Proving the ground-state spin of a linear trimer of e_g ions with eight electrons as the crystal field varies

The cluster has six orbitals and eight electrons, with model parameters in eV:
- ions A and C: orbitals z² and x²−y² at ε = 0; U = 3, J = 0.7
- ion B: orbitals z² and x²−y² at ε = −1; U = 3, J = 0.7
Each atom has Σ εᵢnᵢ + U Σ nᵢ↑nᵢ↓, plus Kanamori's (U − 5J/2)nᵢnⱼ − 2J Sᵢ·Sⱼ + J(c†ᵢ↑c†ᵢ↓cⱼ↓cⱼ↑ + h.c.) for each pair of its orbitals. The hopping −t Σσ (c†ᵢσ cⱼσ + h.c.) has t = 0.4 for A(z²)–B(z²) and B(z²)–C(z²).

Let H(λ) be this Hamiltonian with λ eV added to the levels of A(z²), B(z²) and C(z²). E(S) is the finite model's lowest energy with eight electrons and total spin S. Which spin is lowest at each point of 0 ≤ λ ≤ 3?

Lower bounds are rounded down (after a tiny safety margin that can shift even round values), intervals where the spin is proved are rounded inwards, and those that contain a crossing outwards. Percentages come from the printed intervals.

Values on a grid prove nothing in between, but each E is a minimum of functions linear in λ, and so is concave. It therefore lies above the chord through any two lower bounds, between their points, and below the straight line ⟨H(λ)⟩ of any one trial state, whose slope is that state's occupation of the raised orbitals. The lower bounds below come from verified Cholesky factorizations (the numbers of multiplets are 105 for S = 0 and 105 for S = 1; 0.2 s in all), and the lines from the lowest state at each point, rounded upwards.

λ | E(0) ≥ | line above E(0) | E(1) ≥ | line above E(1) | other spins ≥
0 | 8.1865 | 8.1866 + 4.0014λ | 8.2111 | 8.2112 + 4.0012λ | 8.2821
0.2 | 8.9868 | 8.1866 + 4.0011λ | 9.0113 | 8.2112 + 4.0009λ | 9.0821
0.3 | 9.3869 | 8.1867 + 4.001λ | 9.4114 | 8.2112 + 4.0009λ | 9.4821
0.38 | 9.7069 | 8.1867 + 4.001λ | 9.7314 | 8.2112 + 4.0008λ | 9.8021
0.5 | 10.1870 | 8.1867 + 4.0009λ | 10.0954 | 8.5914 + 3.0083λ | 10.2821
1 | 11.7520 | 8.7511 + 3.0011λ | 11.5985 | 8.594 + 3.0047λ | 11.8999
1.5 | 13.2524 | 8.7515 + 3.0007λ | 13.1004 | 8.596 + 3.0031λ | 13.3999
1.7 | 13.7325 | 10.2181 + 2.0674λ | 13.7010 | 8.5966 + 3.0026λ | 13.9999
2 | 14.3501 | 10.2479 + 2.0512λ | 14.6017 | 8.5975 + 3.0022λ | 14.8999
3 | 16.3859 | 10.3111 + 2.025λ | 16.6691 | 10.5991 + 2.0234λ | 17.8999

The lines above E(0) from λ = 2 and 3 meet at λ ≈ 2.4122, at a height of 15.1958. The nearest rival chord, under E(1), is at 15.4539 there and clears both ends too, so S = 0 on that whole interval. Between λ = 2 and 1.7, the chord under E(1) minus the line 10.2479 + 2.0512λ above E(0) goes from 0.2514 to −0.03394, which gives S = 0 from 2 down to 1.736. Between λ = 0.5 and 0.38, the chord under E(0) minus the line 8.5914 + 3.0083λ above E(1) goes from 0.09145 to −0.027654, which gives S = 1 from 0.5 down to 0.4079. The points were chosen one at a time, each near the middle of a long stretch that was still open. Using every interval's chords and the lines from its two ends, they decide this much:

point added | proved | share of the range left open
0 and 3 | S = 0 on (0, 0.02) and (2.65, 3) | 88%
1 | S = 0 on (0, 0.03) and (2.45, 3); S = 1 on (0.73, 1.22) | 64%
2 | S = 0 on (0, 0.03) and (1.74, 3); S = 1 on (0.73, 1.37) | 36%
0.5 | S = 0 on (0, 0.1) and (1.74, 3); S = 1 on (0.41, 1.37) | 23%
1.5 | S = 0 on (0, 0.1) and (1.74, 3); S = 1 on (0.41, 1.68) | 12%
0.2 | S = 0 on (0, 0.26) and (1.74, 3); S = 1 on (0.41, 1.68) | 7.0%
0.3 | S = 0 on (0, 0.34) and (1.74, 3); S = 1 on (0.41, 1.68) | 4.3%
0.38 | S = 0 on (0, 0.405) and (1.736, 3); S = 1 on (0.408, 1.687) | 1.7%
1.7 | S = 0 on (0, 0.4051) and (1.7339, 3); S = 1 on (0.4079, 1.7333) | 0.11%

The singlet and the triplet cross somewhere in 0.4051 ≤ λ ≤ 0.4079. The triplet and the singlet cross somewhere in 1.7333 ≤ λ ≤ 1.7339. At λ = 1.7 their lines' slopes are 3.0026 and 2.0674, so raising λ favours the singlet.